Low levels of a power-law potential, bounded by tangent power laws

In the continuum in three dimensions, H = −∇² + V(r) (ħ = 1, mass ½), with V(r) = r^(3/4). A level (n,ℓ) has n radial nodes and angular momentum ℓ. Bound (0,0), (0,1), (1,0), (0,2), (1,1), (0,3), (0,4), (2,1) and (1,3), with errors relative to each level's kinetic energy.

Bounds are rounded outwards (lower ones down, upper ones up). Errors and gaps come from the printed numbers.

Here V′ = 0.75/r^(1/4) is positive, and V″ = −0.1875/r^(5/4). If V is a convex function of h(r), each tangent c + a h lies below V and bounds every level from below, by min–max. Concavity gives upper bounds. Any contact radius t is valid. The tables round the best t, and give the tangent's a and c, the level in the potential a h, and the bound that results. Errors are measured from the middle of the node count's intervals, in the last table.

For h = −1/r, rV″ + 2V′ = 1.3125/r^(1/4) is positive, so V is convex in h. Then a = 0.75t^(7/4) and c = 1.75t^(3/4). The Coulomb levels give E ≥ c − 0.25a²/N², with N = n + ℓ + 1. This is best where t³V′ = 0.75t^(11/4) equals 2N².
level | N | t | a | c | level of a h | lower | error
(0,0) | 1 | 1.43 | 1.40249 | 2.2884 | −0.4917 | 1.796 | 54%
(0,1) | 2 | 2.4 | 3.4708 | 3.3744 | −0.7529 | 2.621 | 30%
(1,0) | 2 | 2.4 | 3.4708 | 3.3744 | −0.7529 | 2.621 | 77%
(0,2) | 3 | 3.2 | 5.7421 | 4.1870 | −0.9159 | 3.271 | 21%
(1,1) | 3 | 3.2 | 5.742 | 4.187 | −0.916 | 3.27 | 56%
(0,3) | 4 | 3.9 | 8.118 | 4.857 | −1.030 | 3.82 | 16%
(0,4) | 5 | 4.6 | 10.836 | 5.497 | −1.174 | 4.32 | 13%
(2,1) | 4 | 3.9 | 8.118 | 4.857 | −1.030 | 3.82 | 67%
(1,3) | 5 | 4.6 | 10.836 | 5.497 | −1.174 | 4.32 | 36%

For h = r², rV″ − V′ = −0.9375/r^(1/4) is negative, so V is concave in h. Then a = 0.375/t^(5/4) and c = 0.625t^(3/4). The oscillator gives E ≤ c + M√a, with M = 4n + 2ℓ + 3. This is best where t³V′ = 0.75t^(11/4) equals 0.5M².
level | M | t | a | c | level of a h | upper | error
(0,0) | 3 | 1.92 | 0.16592 | 1.0194 | 1.2220 | 2.242 | 23%
(0,1) | 5 | 2.8 | 0.10353 | 1.3528 | 1.6088 | 2.962 | 14%
(1,0) | 7 | 3.6 | 0.075623 | 1.6335 | 1.9250 | 3.559 | 26%
(0,2) | 7 | 3.6 | 0.075623 | 1.6335 | 1.9250 | 3.559 | 9.9%
(1,1) | 9 | 4.3 | 0.06056 | 1.866 | 2.215 | 4.09 | 22%
(0,3) | 9 | 4.3 | 0.060561 | 1.8663 | 2.2148 | 4.082 | 7.7%
(0,4) | 11 | 4.9 | 0.051438 | 2.0584 | 2.4948 | 4.554 | 6.3%
(2,1) | 13 | 5.6 | 0.04353 | 2.275 | 2.712 | 4.99 | 24%
(1,3) | 13 | 5.6 | 0.04353 | 2.275 | 2.712 | 4.99 | 16%

For h = √r, rV″ + V′/2 = 0.1875/r^(1/4) is positive, so V is convex in h. Then a = 1.5t^(1/4) and c = −0.5t^(3/4). By scaling, E ≥ c + ε a^(4/5), where ε is a node-count bound for −∇² + √r.
level | ε | t | a | c | level of a h | lower | error
(0,0) | 1.8333 | 1.73 | 1.7203 | −0.7542 | 2.8295 | 2.075 | 5.8%
(0,1) | 2.3004 | 2.6 | 1.90474 | −1.0238 | 3.8519 | 2.828 | 3.3%
(1,0) | 2.5506 | 3.2 | 2.0062 | −1.1963 | 4.4519 | 3.255 | 7.2%
(0,2) | 2.6575 | 3.4 | 2.0369 | −1.2519 | 4.6951 | 3.443 | 2.3%
(1,1) | 2.8543 | 3.9 | 2.10794 | −1.3876 | 5.1831 | 3.795 | 5.6%
(0,3) | 2.9544 | 4.1 | 2.134456 | −1.4406 | 5.4187 | 3.978 | 1.8%
(0,4) | 3.2123 | 4.8 | 2.22025 | −1.6214 | 6.0805 | 4.459 | 1.5%
(2,1) | 3.2858 | 5 | 2.24302 | −1.6719 | 6.2706 | 4.598 | 6.4%
(1,3) | 3.3575 | 5.2 | 2.26512 | −1.7218 | 6.4579 | 4.736 | 3.8%

For h = r, V″ = −0.1875/r^(5/4) is negative, so V is concave in h. Then a = 0.75/t^(1/4) and c = 0.25t^(3/4). By scaling, E ≤ c + ε a^(2/3), where ε is a node-count bound for −∇² + r.
level | ε | t | a | c | level of a h | upper | error
(0,0) | 2.3382 | 1.8 | 0.64751 | 0.3885 | 1.7500 | 2.139 | 5.4%
(0,1) | 3.3613 | 2.7 | 0.58509 | 0.5266 | 2.3514 | 2.878 | 3.1%
(1,0) | 4.088 | 3.3 | 0.55646 | 0.6121 | 2.7657 | 3.378 | 6.4%
(0,2) | 4.2482 | 3.5 | 0.54833 | 0.6397 | 2.8460 | 3.486 | 2.2%
(1,1) | 4.8845 | 4 | 0.53033 | 0.7071 | 3.2003 | 3.908 | 5.1%
(0,3) | 5.051 | 4.2 | 0.5239007 | 0.733461 | 3.282540 | 4.017 | 1.8%
(0,4) | 5.7945 | 4.8 | 0.50670 | 0.8107 | 3.6828 | 4.494 | 1.4%
(2,1) | 6.2077 | 5.2 | 0.49666 | 0.8609 | 3.8932 | 4.755 | 5.8%
(1,3) | 6.3322 | 5.3 | 0.49430 | 0.8733 | 3.9587 | 4.832 | 3.5%

A validated node count gives the true levels. They are shown with the gap between the best bounds above and the uncertified kinetic energy and mean radius:
level | E between | envelope gap | ⟨T⟩ | ⟨r⟩
(0,0) | 2.1081 and 2.1082 | 11% | 0.575 | 1.82
(0,1) | 2.8538 and 2.8539 | 6.4% | 0.778 | 2.69
(1,0) | 3.3201 and 3.3202 | 14% | 0.905 | 3.34
(0,2) | 3.4650 and 3.4651 | 4.6% | 0.945 | 3.47
(1,1) | 3.8539 and 3.8540 | 11% | 1.05 | 4.05
(0,3) | 3.9975 and 3.9976 | 3.6% | 1.09 | 4.19
(0,4) | 4.4767 and 4.4768 | 2.9% | 1.22 | 4.86
(2,1) | 4.6804 and 4.6805 | 12% | 1.28 | 5.27
(1,3) | 4.7858 and 4.7859 | 7.3% | 1.31 | 5.37

Of the eight steps between these levels in order of energy, the envelopes prove (0,0) < (0,1), (0,1) < (1,0), (1,0) < (0,2), (0,2) < (1,1), (1,1) < (0,3), (0,3) < (0,4) and (0,4) < (2,1). Convexity in −1/r itself (Baumgartner–Grosse–Martin) puts (1,0) above (0,1), (1,1) above (0,2) and (1,3) above (0,4), in fact by 0.47, 0.39 and 0.31. Concavity in r² puts (1,0) below (0,2), (1,1) below (0,3) and (2,1) below (1,3), in fact by 0.14, 0.14 and 0.11.